Conditions for an energy difference from 2-RDM bounds: 6 electrons in 6 orbitals of protonated hydrogen cyanide with its C–N–H4 angle at 135°

Protonated hydrogen cyanide (CH₂N⁺, SMILES C#[NH+]), with its C–N–H4 angle set to 135°. It lies in the xy plane. Bond lengths in Å: C–N 1.13; C–H3 1.07; N–H4 1.02. We keep 6 electrons in 6 localized RHF/cc-pVDZ orbitals, and freeze the other 8. Filled in the mean field: 1 = σ(C–H3), 2 = σ(C–N–H4), 3 = πz(C–N). Empty: 4 = π*(C–N), 5 = πz*(C–N), 6 = σ*(C–H3).

H = Σ h_pq E_pq + ½ Σ (pq|rs)(E_pq E_rs − δ_qr E_ps), where E_pq = a_p†a_q + b_p†b_q, and a and b annihilate up and down electrons. Our bounds are for this finite model, defined by these rounded integrals, with h_pq = h_qp, (pq|rs) = (qp|rs) = (rs|pq) and all others zero. Repulsion integrals under 3 were replaced by their mean field. All energies are in millihartree.
h11 = −3217, h22 = −3188, h33 = −3132, h44 = −2802, h55 = −2776, h66 = −2129, h12 = −17, h14 = −3, h16 = −307, h24 = 12, h26 = 4, h35 = 2
(11|11) = 725, (11|22) = 328, (11|33) = 377, (11|44) = 476, (11|55) = 456, (11|66) = 659, (22|22) = 580, (22|33) = 505, (22|44) = 486, (22|55) = 477, (22|66) = 299, (33|33) = 559, (33|44) = 485, (33|55) = 533, (33|66) = 343, (44|44) = 558, (44|55) = 509, (44|66) = 428, (55|55) = 554, (55|66) = 410, (66|66) = 682
(12|12) = 9, (13|13) = 16, (14|14) = 48, (15|15) = 43, (16|16) = 151, (23|23) = 22, (24|24) = 106, (25|25) = 15, (26|26) = 5, (34|34) = 15, (35|35) = 152, (36|36) = 9, (45|45) = 22, (46|46) = 25, (56|56) = 22
(11|16) = 36, (11|24) = −94, (11|26) = 3, (11|35) = 118, (22|16) = 65, (22|24) = 83, (22|26) = −4, (22|35) = −84, (33|16) = 79, (33|24) = 38, (33|26) = −3, (33|35) = −55, (33|46) = 3, (44|16) = 104, (44|24) = −21, (44|35) = 17, (55|16) = 98, (55|24) = 4, (66|16) = −30, (66|24) = −84, (66|26) = 3, (66|35) = 105
(12|14) = −18, (12|24) = −3, (12|26) = 6, (12|46) = −13, (13|15) = 24, (13|36) = 10, (13|56) = 17, (14|24) = 4, (14|26) = −13, (14|46) = 30, (15|25) = 3, (15|36) = 17, (15|56) = 27, (16|24) = −28, (16|35) = 35, (23|25) = −8, (23|45) = −16, (24|26) = −3, (24|35) = −100, (24|46) = 3, (25|34) = −12, (26|46) = −11, (34|45) = 4, (36|56) = 14

Let Δ be the energy of the lowest triplet with 6 electrons less that of the lowest singlet with 6, which is a spin gap within these orbitals. The difference of two lower bounds only estimates Δ. A rigorous window takes each lower bound against the other state's upper bound, so its width is the sum of the two gaps. Which conditions narrow it? The variational 2-RDM (two-electron reduced density matrix) lower bound, or bootstrap, is a semidefinite program. Its unknowns are the one- and two-body moments (expectation values), and it minimizes ⟨H⟩ under conditions that the true state meets. The moments that it finds, the minimizer, need not be those of any state. They can be taken real, and averaged over spin rotations and the changes of orbitals' signs that leave H unchanged. For an open shell, averaging over rotations makes the program smaller but the bound weaker. We start with the sum rules ⟨N⟩ = 6, ⟨E_pq N⟩ = 6⟨E_pq⟩ and ⟨S²⟩ = 0 for the singlet, or ⟨N⟩ = 6, ⟨E_pq N⟩ = 6⟨E_pq⟩ and ⟨S²⟩ = 2 for the triplet, and with ⟨O†O⟩ ≥ 0 for every O that removes two electrons (the P condition), adds two (Q) or moves one (G). At each step we try further conditions, going on to larger ones, up to a limit, if none gains much. We shortlist them by their results, and from that list keep for both states the cheapest that narrows the window at least half as much as the best. Where a cost differs between the states we give the larger.

For orbital 1, say, α1 = a1†a1, β1 = b1†b1, α1′ = 1 − α1, n1 = E11, m1 = 2 − n1, q1 = n1 − 1, S1 is its spin, and z1, s1 and d1 project on zero, single and double occupation. Numbers are computed in floating point unless they are called proved. Proved bounds are rounded outwards. Unproved energies and gains can be off by 1 in their last digit, as we round them so that they add up. Working uses the printed numbers, an expectation value given without working uses the unrounded moments, and a 0 may be a small number rounded.

The upper bounds come from trial states. Their main configurations are given as the number of electrons in each orbital, with their weights rounded down.
With 6 electrons, the lowest singlet eigenvector is at −12536.250, with 222000 94.6%, 220020 1.9%, 211110 1.5%, 022002 0.58%, 202200 0.53%, 121011 0.14%.
With 6 electrons, the lowest triplet eigenvector is at −12235.118, with 221010 95.7%, 212100 2.1%, 021012 0.62%, 201210 0.56%, 121011 0.25%, 211110 0.19%.
They put Δ at 301.132.

Step 1. P, Q and G leave gaps of 5.611 and 91.871. So the difference of the two lower bounds has an error of −86.260, and the window on Δ has width 97.482.

We look at the singlet. We show a few of the moments, rounded, in units of 10⁻⁴. We mostly pick ones that differ a lot from the trial state's, or that a test below depends on.
moment | meaning | trial state | minimizer
m1m2 | holes in σ(C–H3) times holes in σ(C–N–H4) | 14 | 147
m1m3 | holes in σ(C–H3) times holes in πz(C–N) | 26 | 124
m1n4 | holes in σ(C–H3) times electrons in π*(C–N) | 47 | 144
m1n5 | holes in σ(C–H3) times electrons in πz*(C–N) | 47 | 157
m1n6 | holes in σ(C–H3) times electrons in σ*(C–H3) | 270 | 361
E61² | a pair from σ(C–H3) to σ*(C–H3) | −1559 | −1740
E42E53 | electrons from σ(C–N–H4) to π*(C–N) and from πz(C–N) to πz*(C–N) | 2425 | 2677
Against the trial state, the minimizer changes the terms of H that move no electrons by +6.87. Among the others, it saves most on moving two electrons from σ(C–N–H4) and πz(C–N) to π*(C–N) and πz*(C–N) (−4.65), then a pair from σ(C–H3) to σ*(C–H3) (−2.73), then a pair from πz(C–N) to πz*(C–N) (−1.93).
With K = n4 + n5 + n6 electrons excited, ⟨K(K − 1)⟩/⟨K⟩ would be 1 for double excitations alone. It is 1.06 in the trial state and 1.45 in the minimizer, whose excitations come in larger bunches.

To find the numbered tests, we scan thousands of simple inequalities at the minimizer, and pick a few that it breaks, favouring short ones with a large estimated gain. For contrast, we sometimes add one that it meets.

(1) X = β4 + α6 − α1′ takes integer values, so X(X − 1) ≥ 0.
⟨½X(X − 1)⟩ = ⟨α1′ − α1′β4 − α1′α6 + β4α6⟩ = 99 − 40 − 91 + 17 = −15, which is impossible. The trial state gives 12. Mixing in 15/27 ≈ 56% of the trial state would repair it, so alone it can close at most that much of the gap.

We look at the triplet. The unit is now 10⁻³.
moment | meaning | trial state | minimizer
s3 | πz(C–N) singly occupied | 976 | 297
s5 | πz*(C–N) singly occupied | 976 | 289
m1n6 | holes in σ(C–H3) times electrons in σ*(C–H3) | 31 | 179
S2·S6 | spin correlation of σ(C–N–H4) and σ*(C–H3) | 0 | 22
E42E53 | electrons from σ(C–N–H4) to π*(C–N) and from πz(C–N) to πz*(C–N) | 0 | 207
Against the trial state, the minimizer changes the terms of H that move no electrons by +2.40. Among the others, it saves most on moving two electrons from σ(C–N–H4) and πz(C–N) to π*(C–N) and πz*(C–N) (−38.94), then a pair from πz(C–N) to πz*(C–N) (−30.47), then a pair from σ(C–H3) to σ*(C–H3) (−24.58).

(2) The spin of σ(C–N–H4) can couple to σ*(C–H3) only while that holds one electron, and S2·S6 is −¾ in a singlet and ¼ in a triplet. So S2·S6 ≤ ¼ s6.
⟨¼ s6 − S2·S6⟩ = ¼(30) − 22 = −14.5, which is impossible. The trial state gives 1.3.

(3) X = m1 − n6, or 2 less the electrons in σ(C–H3) and σ*(C–H3), takes integer values, so X² ≥ X.
⟨X⟩ = ⟨m1 − n6⟩ = 165 − 90 = 75
⟨X²⟩ = ⟨m1 + n6 + 2 z1 + 2 d6 − 2 m1n6⟩ = 165 + 90 + 2(33) + 2(30) − 2(179) = 23
⟨½X(X − 1)⟩ = ½(23) − ½(75) = −26, which is impossible. The trial state gives 1.

Erdahl's T1 condition is ⟨O†O + OO†⟩ ≥ 0 for any sum O of products of three annihilators. The three-body terms cancel. T2 is like T1, but for products of a creator followed by two annihilators. T2′ extends T2 by letting each of its two squares add its own single annihilators, on any of the same orbitals, to O. Braces limit O to some orbitals. Three sets in braces give the orbitals for each of O's three factors. Doublet or quartet limits O to that spin. We can ask that a few orbitals have a positive reduced density matrix, with only the electron numbers and spins that the other orbitals can complete. Its higher moments are new unknowns, shared with any other condition on those orbitals.
A condition's cost is its number of Lagrange multipliers: one for an equation or inequality, and r(r + 1)/2 for each spin block with r rows, which makes 2034 for P, Q and G. Its gain is the rise in the bound when we add it and solve again.
To search for good orbitals for a type of condition, we estimate the gains of many choices for one state, solve with up to three of the most promising, and list the best for that state. Other candidates may just take the orbitals of a numbered test. In all we solve with 30 conditions, and list 13. From a long list like this one we also drop some at random, but never the best of all for that state.
condition | cost | singlet's gain | triplet's gain | error | width
(1) alone | 1 | 0.111 | 0.000 | −86.371 | 97.371
(3) alone | 1 | 0.000 | 3.304 | −82.956 | 94.178
density matrix of {1,6} | 15 | 0.000 | 3.304 | −82.956 | 94.178
(2) for every choice of orbitals | 30 | 0.269 | 5.672 | −80.857 | 91.541
doublet T1 on {6}{1,4,5}{1,4,5} | 45 | 0.909 | 10.299 | −76.870 | 86.274
(1) for every choice of orbitals | 60 | 0.247 | 0.188 | −86.319 | 97.047
doublet T1 on {6}{1,6}{1,2,4,5} | 66 | 0.742 | 11.512 | −75.490 | 85.228
T1 on {6}{1,6}{1,2,4,5} | 72 | 0.742 | 11.512 | −75.490 | 85.228
T1 on {1,2,4,6} | 220 | 1.186 | 13.172 | −74.274 | 83.124
T1 on {1,2}{1,2,4}{1,3,4,5,6} | 583 | 0.940 | 13.554 | −73.646 | 82.988
T1 on {1,2,4,5,6} | 875 | 1.923 | 15.542 | −72.641 | 80.017
T2′ on {2,3,4,5}†{1,6}{1,4,6} | 1068 | 0.610 | 8.327 | −78.543 | 88.545
T1 on {1,2,4,5}{1,2,4,5}{2,3,4,5,6} | 1514 | 3.075 | 17.524 | −71.811 | 76.883
We keep doublet T1 on {6}{1,4,5}{1,4,5}, and the gaps become 4.702 and 81.572.

Step 2. The triplet has the larger gap.
moment | meaning | trial state | minimizer
s3 | πz(C–N) singly occupied | 976 | 265
s5 | πz*(C–N) singly occupied | 976 | 236
m2n4 | holes in σ(C–N–H4) times electrons in π*(C–N) | 48 | 246
n4n6 | electrons in π*(C–N) times electrons in σ*(C–H3) | 2 | 145
E42E53 | electrons from σ(C–N–H4) to π*(C–N) and from πz(C–N) to πz*(C–N) | 0 | 196

The negative eigenvalues of the whole T1 matrix, over spin orbitals, add up to −245 in those units, with most weight on products of the orbitals 144 (11%), 145 (10%), 244 (9%) and 155 (8%). Those of T2 add up to −509, led by 4†35 (5%), 3†14 (4%), 2†14 (4%) and 3†24 (4%).

(4) X = n4 − m2, the electrons in σ(C–N–H4) and π*(C–N) less 2, takes integer values, so X² ≥ X.
⟨X⟩ = ⟨n4 − m2⟩ = 265 − 208 = 57
⟨X²⟩ = ⟨m2 + n4 + 2 z2 + 2 d4 − 2 m2n4⟩ = 208 + 265 + 2(9) + 2(10) − 2(246) = 19
⟨½X(X − 1)⟩ = ½(19) − ½(57) = −19, which is impossible. The trial state gives 0.9.

(5) An orbital that is empty or doubly occupied acts as a spin ½ (Anderson's pseudospin), which adding a pair flips. W = ¼[(n4 − 1)(n6 − 1) + (E46² + E64²)] is a product of the pseudospins of π*(C–N) and σ*(C–H3). It is ¼ or −¾ if neither is singly occupied, and otherwise 0. So W ≤ ¼(1 − s4).
⟨¼(1 − s4) − W⟩ = ⟨¼ n6 + ½ d4 − ¼ n4n6 − ½ E64²⟩ = ¼(131) + ½(10) − ¼(145) − ½(10) = −3.5, which is impossible. The trial state gives 5.1. So alone it can close at most 3.5/8.6 ≈ 41% of the gap.

We solve with 15 conditions, and list 10.
condition | cost | singlet's gain | triplet's gain | error | width
(5) alone | 1 | 0.000 | 0.216 | −76.654 | 86.058
(4) for every choice of orbitals | 15 | 0.000 | 0.488 | −76.382 | 85.786
density matrix of {2,4} | 15 | 0.000 | 0.488 | −76.382 | 85.786
density matrix of {2,4,6} | 105 | 0.026 | 2.761 | −74.135 | 83.487
T1 on {3,5,6}{1,2,4,5}{1,3,5,6} | 1312 | 1.787 | 7.105 | −71.552 | 77.382
doublet T1 on {1,3,5}{1,2,3,6}{1,2,4,5} | 1485 | 2.141 | 7.657 | −71.354 | 76.476
doublet T1 | 2485 | 3.072 | 9.772 | −70.170 | 73.430
all of T1 | 2695 | 3.073 | 9.772 | −70.171 | 73.429
T2′ on {2,3,4,5} | 2928 | 0.336 | 2.230 | −74.976 | 83.708
T2 on {1,3,5,6}†{1,4,5,6}{1,2,3,4,5} | 9346 | 2.604 | 5.898 | −73.576 | 77.772
We keep T1 on {3,5,6}{1,2,4,5}{1,3,5,6}, and the gaps become 2.915 and 74.467.

Step 3. The triplet has the larger gap.
moment | meaning | trial state | minimizer
q5 | excess electrons in πz*(C–N) | −22 | −768
s3 | πz(C–N) singly occupied | 976 | 195
s5 | πz*(C–N) singly occupied | 976 | 193
E53² | a pair from πz(C–N) to πz*(C–N) | −10 | −234
E42E53 | electrons from σ(C–N–H4) to π*(C–N) and from πz(C–N) to πz*(C–N) | 0 | 216

(6) W = S3·S5 − 3 S3·S6 vanishes unless πz(C–N) has an unpaired electron. If only orbital 5 has one too, W ≥ −¾, and if only 6 has, W ≥ −¾. If both have, W is −½ in the quartet and ½ ± ½√13 in the doublets. So, rounding down, W ≥ −(11/8) s3.
⟨(11/8) s3 + S3·S5 − 3 S3·S6⟩ = (11/8)(195) + 35 − 3(40) ≈ 183, so it holds. The trial state gives 1587.

We solve with 6 conditions, and list 5.
condition | cost | singlet's gain | triplet's gain | error | width
density matrix of {3,5,6} | 105 | 0.000 | 0.111 | −71.441 | 77.271
density matrix of {2,3,4,5} | 860 | 0.706 | 2.949 | −69.309 | 73.727
doublet T1 | 2485 | 1.285 | 2.667 | −70.170 | 73.430
all of T1 | 2695 | 1.286 | 2.667 | −70.171 | 73.429
T2′ on {2,3,4,5,6}†{1,4,5}{2,3,4,6} | 9668 | 0.577 | 1.177 | −70.952 | 75.628
We keep the density matrix of {2,3,4,5}, and the gaps become 2.209 and 71.518.

In one more step we find no promising test that differs much from the earlier ones. We solve with 4 conditions, but the one that we would keep narrows the window by only 6%. We stop without it.

For comparison, P, Q and G would leave 1.629 and 71.800 with all of T1 at a cost of 2695, or 0.230 and 76.137 with all of T2′ at a cost of 30201.

For the member of the multiplet with Sz = S, which S₊ annihilates, instead of the average over rotations, P, Q and G alone would cost 5772 and leave an energy gap of 3.144 for the triplet.

For the conditions that we kept, the Lagrange multipliers write H as a constant plus terms with nonnegative expectation values (a sum-of-squares certificate, too long to print). Rounding them and the trial states, checking in exact arithmetic and rounding the result outwards proves −12538.460 ≤ E(singlet) ≤ −12536.249 and −12306.636 ≤ E(triplet) ≤ −12235.117.
So 229.613 ≤ Δ ≤ 303.343.